A ladder of bounds on the lowest ¹A′, ³A′ and ³A″ levels of LiHeH⁴⁺ (isosceles triangle with apex angle 90°, R = 1.25 bohr)

Two electrons move in the continuum around fixed nuclei: Li and H are each a distance R from He, at an angle of 90°, where R = 1.25. In atomic units Ĥ = h₁ + h₂ + 1/r₁₂, with h = −∇²/2 − 3/r_Li − 2/r_He − 1/r_H. Energies omit the nuclear repulsion, 2/1.25 + 6/1.25 + 3/1.768 ≈ 8.097. The point group is Cs, with Li at (0.66, 0, 0), He at (−0.53, −0.40, 0) and H at (−0.92, 0.79, 0). In each of the sectors ¹A′ (totally symmetric), ³A′ and ³A″ (transforming like z), the levels are E₀ ≤ E₁ ≤ …, with each multiplet counted once. Enclose E₀.

Bounds are rounded outwards (lower ones and ρ down, upper ones up). Percentage gaps come from the printed numbers.

The simplest bound unites the centres. With the hydrogen-like g_A = −∇²/2 − 6/r_A, h = (1/2)g_Li + (1/3)g_He + (1/6)g_H, so dropping the repulsion and filling each g's shells gives at least −36 for singlets (1s²) and −22.5 for triplets (1s 2s). The states of h below −0.89 are counted by the eigenvalues above 1 of its Birman–Schwinger kernel. Expanding that in 1950 Sturmians, with a bound on the rest, shows that eigenvalue number 30 is at most 0.96, so there are only 29: 19×a′ + 10×a″. Gaussian orbitals |i⟩ approximate those, and 9×a′ + 3×a″ more allow for correlation. Bounds on their residuals prove h ≥ Σ eᵢ|i⟩⟨i| − 0.89(1 − P), where P projects on all 41. These are the main ones used below, with their radius about the centre of charge, their mean inverse distance from each kind of centre (which shows where they sit) and their e:

orbital | √⟨r²⟩ | ⟨1/r_Li⟩ | ⟨1/r_He⟩ | ⟨1/r_H⟩ | e
1a′ | 0.810 | 2.82 | 0.95 | 0.61 | −6.783
2a′ | 0.972 | 1.13 | 2.04 | 0.85 | −4.833
3a′ | 1.34 | 0.78 | 0.89 | 1.12 | −3.296
1a″ | 1.38 | 0.88 | 0.79 | 0.60 | −2.995
4a′ | 1.9 | 0.80 | 0.64 | 0.53 | −2.526
5a′ | 1.8 | 0.79 | 0.64 | 0.82 | −2.263
2a″ | 2.0 | 0.64 | 0.62 | 0.56 | −1.945
3a″ | 2.2 | 0.52 | 0.54 | 0.51 | −1.758
4a″ | 2.9 | 0.46 | 0.44 | 0.37 | −1.527

¹A′ has 28·29/2 (a′⊗a′) + 13·14/2 (a″⊗a″) = 497 configurations. ³A′ has 28·27/2 (a′⊗a′) + 13·12/2 (a″⊗a″) = 456 configurations. ³A″ has 28·13 (a′⊗a″) = 364 configurations. Without repulsion a configuration has its bare energy, the sum of its e. A state with an electron outside P is only known to lie above −6.783 − 0.89 = −7.673, a ceiling on every bound from these orbitals. Bazley's projection restores part of the repulsion: by Cauchy–Schwarz, 1/r₁₂ is at least the operator that is (Q r₁₂ Q)⁻¹ on a set Q of configurations and 0 elsewhere, so that replacement lowers every level.

Alone in Q, a configuration is lifted by 1/⟨r₁₂⟩, which is less than its true ⟨1/r₁₂⟩, while the others stay at their bare energies. The lowest few are:

sector | configuration | bare | ⟨r₁₂⟩ | bare + 1/⟨r₁₂⟩ | ⟨1/r₁₂⟩
¹A′ | (1a′)² | −6.783 − 6.783 = −13.566 | 0.7889 | −12.30 | 1.75
¹A′ | 1a′ 2a′ | −6.783 − 4.833 = −11.616 | 1.176 | −10.77 | 1.19
¹A′ | 1a′ 3a′ | −6.783 − 3.296 = −10.079 | 1.496 | −9.41 | 0.846
¹A′ | (2a′)² | −4.833 − 4.833 = −9.666 | 1.099 | −8.76 | 1.28
³A′ | 1a′ 2a′ | −6.783 − 4.833 = −11.616 | 1.422 | −10.91 | 0.793
³A′ | 1a′ 3a′ | −6.783 − 3.296 = −10.079 | 1.597 | −9.45 | 0.727
³A′ | 1a′ 4a′ | −6.783 − 2.526 = −9.309 | 1.793 | −8.75 | 0.668
³A′ | 1a′ 5a′ | −6.783 − 2.263 = −9.046 | 1.925 | −8.53 | 0.631
³A″ | 1a′ 1a″ | −6.783 − 2.995 = −9.778 | 1.506 | −9.11 | 0.781
³A″ | 1a′ 2a″ | −6.783 − 1.945 = −8.728 | 2.016 | −8.23 | 0.598
³A″ | 1a′ 3a″ | −6.783 − 1.758 = −8.541 | 2.201 | −8.09 | 0.524
³A″ | 1a′ 4a″ | −6.783 − 1.527 = −8.310 | 2.800 | −7.95 | 0.441

With Q made of all configurations of the lowest orbitals (30 s in all), each sector's first two levels are bounded as follows:

orbitals | size of Q in ¹A′ | E₀ ≥ | E₁ ≥ | size of Q in ³A′ | E₀ ≥ | E₁ ≥ | size of Q in ³A″ | E₀ ≥ | E₁ ≥
1 | 1 | −12.299 | −11.616 | 0 | −11.616 | −10.079 | 0 | −9.778 | −8.728
2 | 3 | −12.259 | −10.679 | 1 | −10.913 | −10.079 | 0 | −9.778 | −8.728
3 | 6 | −12.256 | −10.677 | 3 | −10.912 | −9.452 | 0 | −9.778 | −8.728
4 | 7 | −12.252 | −10.676 | 3 | −10.912 | −9.452 | 3 | −9.114 | −8.728
6 | 16 | −12.222 | −10.649 | 10 | −10.898 | −9.440 | 5 | −9.107 | −8.728
9 | 31 | −12.216 | −10.632 | 22 | −10.886 | −9.436 | 14 | −9.099 | −8.541
13 | 55 | −12.213 | −10.630 | 42 | −10.886 | −9.423 | 36 | −9.084 | −8.217
29 | 245 | −12.201 | −10.617 | 216 | −10.879 | −9.417 | 190 | −9.076 | −8.201
35 | 366 | −12.165 | −10.588 | 331 | −10.863 | −9.408 | 264 | −9.070 | −8.188
41 | 497 | −12.103 | −10.525 | 456 | −10.850 | −9.393 | 364 | −9.049 | −8.181

For a normalized ψ of K symmetrized correlated Gaussians, λ = ⟨Ĥ⟩ is an upper bound and r = (Ĥ − λ)ψ is the residual. If λ < ρ ≤ E₁, then (Ĥ − E₀)(Ĥ − ρ) ≥ 0, which gives Temple's E₀ ≥ λ − ‖r‖²/(ρ − λ). Even with half its kinetic energy, h is certified to stay above −12.1. So with T the electrons' kinetic energy and any s > 0, Ĥ + c ≥ (T + s)/2 for c = 24.2 + s/2. Dividing the product by Ĥ + c discounts the residual's short wavelengths, and gives the weighted bound E₀ ≥ λ − μ(ρ + c)/(ρ − λ) for a certified μ ≥ 2⟨r|(T + s)⁻¹|r⟩. Both norms are rounded up far enough to cover the rounding of λ.

¹A′ has ρ = −10.525, s = 5 and c = 26.7:

K | λ | ‖r‖² | μ | Temple's bound | weighted bound | seconds
4 | −11.837 | 26.2 | 0.263 | −31.9 | −15.080 | 0.2
8 | −11.956 | 17.1 | 0.0866 | −24.0 | −12.935 | 0.5
16 | −11.988 | 10.1 | 0.0229 | −18.90 | −12.242 | 1.0
32 | −11.9972 | 5.05 | 0.00413 | −15.43 | −12.0426 | 1.9
64 | −11.99871 | 1.93 | 0.000543 | −13.31 | −12.00467 | 4.7
128 | −11.998909 | 0.786 | 5.63×10⁻⁵ | −12.533 | −11.999527 | 14
256 | −11.9989281 | 0.418 | 7.65×10⁻⁶ | −12.283 | −11.9990121 | 49

In the last row ρ − λ = 1.4739281, so the weighted bound subtracts 7.65×10⁻⁶·16.175/1.4739281 ≤ 0.0000840.

³A′ has ρ = −9.393, s = 5 and c = 26.7:

K | λ | ‖r‖² | μ | Temple's bound | weighted bound | seconds
4 | −10.701 | 22.4 | 0.204 | −27.9 | −13.401 | 0.2
8 | −10.783 | 14.8 | 0.0739 | −21.5 | −11.704 | 0.4
16 | −10.817 | 9.37 | 0.0228 | −17.40 | −11.095 | 0.8
32 | −10.8271 | 4.74 | 0.00445 | −14.14 | −10.8809 | 1.8
64 | −10.82881 | 1.73 | 0.000573 | −12.04 | −10.83572 | 4.4
128 | −10.829034 | 0.825 | 6.41×10⁻⁵ | −11.404 | −10.829807 | 13
256 | −10.829056 | 0.338 | 8.88×10⁻⁶ | −11.065 | −10.829164 | 50

In the last row ρ − λ = 1.436056, so the weighted bound subtracts 8.88×10⁻⁶·17.307/1.436056 ≤ 0.000108.

³A″ has ρ = −8.181, s = 5 and c = 26.7:

K | λ | ‖r‖² | μ | Temple's bound | weighted bound | seconds
4 | −8.932 | 15.0 | 0.123 | −29.0 | −11.966 | 0.2
8 | −8.999 | 9.38 | 0.0429 | −20.5 | −9.971 | 0.7
16 | −9.024 | 6.34 | 0.0132 | −16.55 | −9.314 | 1.5
32 | −9.0306 | 3.18 | 0.00319 | −12.78 | −9.1002 | 3.3
64 | −9.0318 | 1.86 | 0.000646 | −11.22 | −9.0459 | 8.1
128 | −9.03205 | 0.696 | 0.000137 | −9.850 | −9.03504 | 22
256 | −9.032095 | 0.623 | 3.56×10⁻⁵ | −9.765 | −9.032870 | 73

In the last row ρ − λ = 0.851095, so the weighted bound subtracts 3.56×10⁻⁵·18.519/0.851095 ≤ 0.000775.

Here are the lower bounds together. In brackets is each one's gap to the best upper bound, relative to the ionization energy (the ion's ground energy, from a separate trial function, less this level's upper bound: −6.776 + 11.998 = 5.222 for ¹A′, −6.776 + 10.829 = 4.053 for ³A′, −6.776 + 9.032 = 2.256 for ³A″).

method | ¹A′ | ³A′ | ³A″
united centres | −36 (460%) | −22.5 (288%) | −22.5 (597%)
bare | −13.566 (30%) | −11.616 (19%) | −9.778 (33%)
Bazley, one configuration | −12.299 (5.7%) | −10.913 (2.1%) | −9.114 (3.6%)
Bazley, 41 orbitals | −12.103 (2.0%) | −10.850 (0.52%) | −9.049 (0.75%)
Temple | −12.283 (5.4%) | −11.065 (5.8%) | −9.765 (32%)
weighted | −11.9990121 (0.0016%) | −10.829164 (0.0027%) | −9.032870 (0.034%)
E₀ ∈ | [−11.9990121, −11.9989281] | [−10.829164, −10.829056] | [−9.032870, −9.032095]

³A′ − ¹A′ is in [1.1697641, 1.1699561], and the first row whose bound on ³A′ proves that order is "bare". ³A″ − ¹A′ is in [2.9660581, 2.9669171], and the first row whose bound on ³A″ proves that order is "bare". Adding at least 8.097 for the centres puts ¹A′ above −3.903, at least 3.319 above separated ground-state Li⁺ + He²⁺ + H⁺ (at most −(3 − 5/16)² ≤ −7.222, by a screened 1s² trial function). Adding at least 8.097 for the centres puts ³A′ above −2.733, at least 3.767 above separated ground-state Li²⁺ + He⁺ + H⁺ (−9/2 − 2 = −6.5). The lowest triplet is ³A′, as the same methods give ³A″ ≥ −9.032870. The last trial functions have these means, which are not bounds (Σ runs over the electrons, and equivalent centres are averaged):

state | kinetic energy | r₁₂ | 1/r₁₂ | Σ1/r_Li | Σ1/r_He | Σ1/r_H
¹A′ | 6.754 | 0.988 | 1.363 | 4.818 | 2.189 | 1.284
³A′ | 7.413 | 1.48 | 0.756 | 3.883 | 2.940 | 1.468
³A″ | 5.564 | 1.68 | 0.696 | 3.548 | 1.720 | 1.209